Cutting a seven-site cluster with 13 bonds into fragments: lower bounds in the Hubbard model

The seven sites have one orbital each, and the 13 bonds are 1–2–…–7, 1–4, 1–5, 1–6, 2–5, 3–5, 3–6 and 4–7. The Hamiltonian is H = −t Σ hᵢⱼ + Σ εᵢnᵢ + U Σ nᵢ↑nᵢ↓, where hᵢⱼ = Σσ (c†ᵢσ cⱼσ + h.c.) hops along a bond. Here t = 1 and U = 3, so energies are in units of t. The site energy εᵢ is 1 on sites 1 and 3, and 0 elsewhere.

We bound E₀, the lowest energy of this finite lattice model with four electrons, using interacting pieces of at most six sites.

Bounds are rounded outwards (lower ones down, upper ones up), unless marked “about”. Gaps and percentages come from the printed numbers.

From above, the best determinant found, which breaks spin symmetry with |n↑ − n↓| up to 0.49, gives −6.973 and a Lanczos vector of spin 0 over 441 determinants gives E₀ ≤ −7.454, with a hopping energy of −9.04. For a lower bound, put xᵢ = nᵢ − 1 and qᵢ = xᵢ²/2. Since Σxᵢ = −3, the on-site terms equal 3Σqᵢ + x₁ + x₃ − 2.5, and any multiple μ(Σxᵢ + 3) can be subtracted. If H is cut into pieces, E₀ is at least the sum of their lowest eigenvalues, each taken over all electron numbers N and spins S (Anderson's bound).

Start with the bonds. Each term is shared equally among those of the 13 pieces that contain it. Here μ = −4.2, which leaves a constant of 10.1. Like pieces share a row.

piece | how many | N, S | energy ≥
−h₁₂ + 0.75q₁ + q₂ + 1.3x₁ + 1.4x₂ | 2 | 1, 1/2 | −1.913
−h₁₄ + 0.75(q₁ + q₄) + 1.3x₁ + 1.05x₄ | 4 | 1, 1/2 | −1.808
−h₁₅ + 0.75q₁ + 0.6q₅ + 1.3x₁ + 0.84x₅ | 2 | 1, 1/2 | −1.751
−h₂₅ + q₂ + 0.6q₅ + 1.4x₂ + 0.84x₅ | 1 | 1, 1/2 | −1.737
−h₄₅ + 0.75q₄ + 0.6q₅ + 1.05x₄ + 0.84x₅ | 2 | 2, 0 | −1.699
−h₄₇ + 0.75q₄ + 1.5q₇ + 1.05x₄ + 2.1x₇ | 2 | 1, 1/2 | −2.068

So E₀ ≥ 10.1 − 2×1.913 − 4×1.808 − 2×1.751 − 1.737 − 2×1.699 − 2×2.068 = −13.731. The pieces' ground states disagree: ⟨q₄⟩ is 0.170 in {4, 7} but 0.219 in {3, 4} (the symmetry-averaged trial state has 0.261). Moving a little of a term to the piece where it contributes the higher energy raises the sum.

The next table tunes the shares, then adds a free-electron piece that spans the whole graph (its minimum is −Σ|one-electron levels|), and then lets overlapping pieces trade terms Sᵢ·Sⱼ, xᵢxⱼ and longer hops that cancel in the sum. Each entry has its own tuned μ. A piece that lies inside a larger one is dropped.

pieces | how many | sites in each | equal | tuned | free piece | trades | gap/hopping energy | seconds
bonds | 13 | 2 | −13.711 | −13.291 | −8.516 | −8.516 | 12% | 0.8
stars (a site and its neighbours) | 4 | 3–6 | −9.312 | −8.394 | −7.977 | −7.869 | 4.6% | 4.0
connected triples | 26 | 3 | −13.445 | −12.811 | −8.413 | −8.232 | 8.6% | 3.0
triangles and squares | 12 | 3–4 | −12.631 | −11.467 | −8.370 | −8.142 | 7.6% | 1.7
connected sets of four | 30 | 4 | −11.765 | −10.605 | −8.295 | −7.942 | 5.4% | 7.0
fused triangles and squares (joined in pairs where they share two or more sites) | 4 | 5–6 | −8.555 | −8.161 | −7.875 | −7.697 | 2.7% | 12

For the fused triangles and squares, the three steps remove 36%, 26% and 16% of the equal shares' gap. Without the free piece, the tuned bonds, connected triples, triangles and squares and connected sets of four do worse than simply dropping U, which gives about −8.90.

Here is a whole certificate on the fused triangles and squares, with the shares from the column “free piece” rounded. Here μ = −1.02, which leaves a constant of 0.56. One piece is left with no terms. Copies are images under the symmetries of H. A piece's slack is its mean in the symmetry-averaged trial state less its bound.

piece | copies | N, S | energy ≥ | slack
−0.1(h₁₂ + h₂₃) − 0.06(h₁₄ + h₃₄) − 0.22(h₁₅ + h₃₅) − 0.26h₂₅ − 0.12h₄₅ + 0.74(q₁ + q₃) + 1.5q₂ + 0.16q₄ + 0.97q₅ + 0.46(x₁ + x₃) + 0.44x₂ + 0.08x₄ + 0.57x₅ | 2 | 2, 0 | −0.891 | 0.092
−0.39(h₁₄ + h₁₆ + h₃₄ + h₃₆) − 0.25(h₁₅ + h₃₅) − 0.49(h₄₅ + h₅₆) − 0.93(h₄₇ + h₆₇) + 1.52(q₁ + q₃) + 2.84(q₄ + q₆) + 1.06q₅ + 3q₇ + 0.67(x₁ + x₃) + 0.94(x₄ + x₆) + 0.37x₅ + 0.95x₇ | 1 | 4, 0 | −2.366 | 0.098
−0.8(h₁₂ + h₂₃) − 0.55(h₁₄ + h₁₆ + h₃₄ + h₃₆) − 0.31(h₁₅ + h₃₅) − 0.48h₂₅ − 0.39(h₄₅ + h₅₆) − 0.07(h₄₇ + h₆₇) + 0.43(x₁ + x₃) + 0.14x₂ − 0.49x₅ + 0.07x₇ | 1 | free | −4.296 | 0.149

So E₀ ≥ 0.56 − 2×0.891 − 2.366 − 4.296 = −7.884. The slacks of all copies add up to 0.431, which is this certificate's gap up to rounding, and 43% of that lies in the piece on {1, 2, 3, 4, 5} and its image. The best entry in the table of all the cuts gives −7.697 ≤ E₀ ≤ −7.454.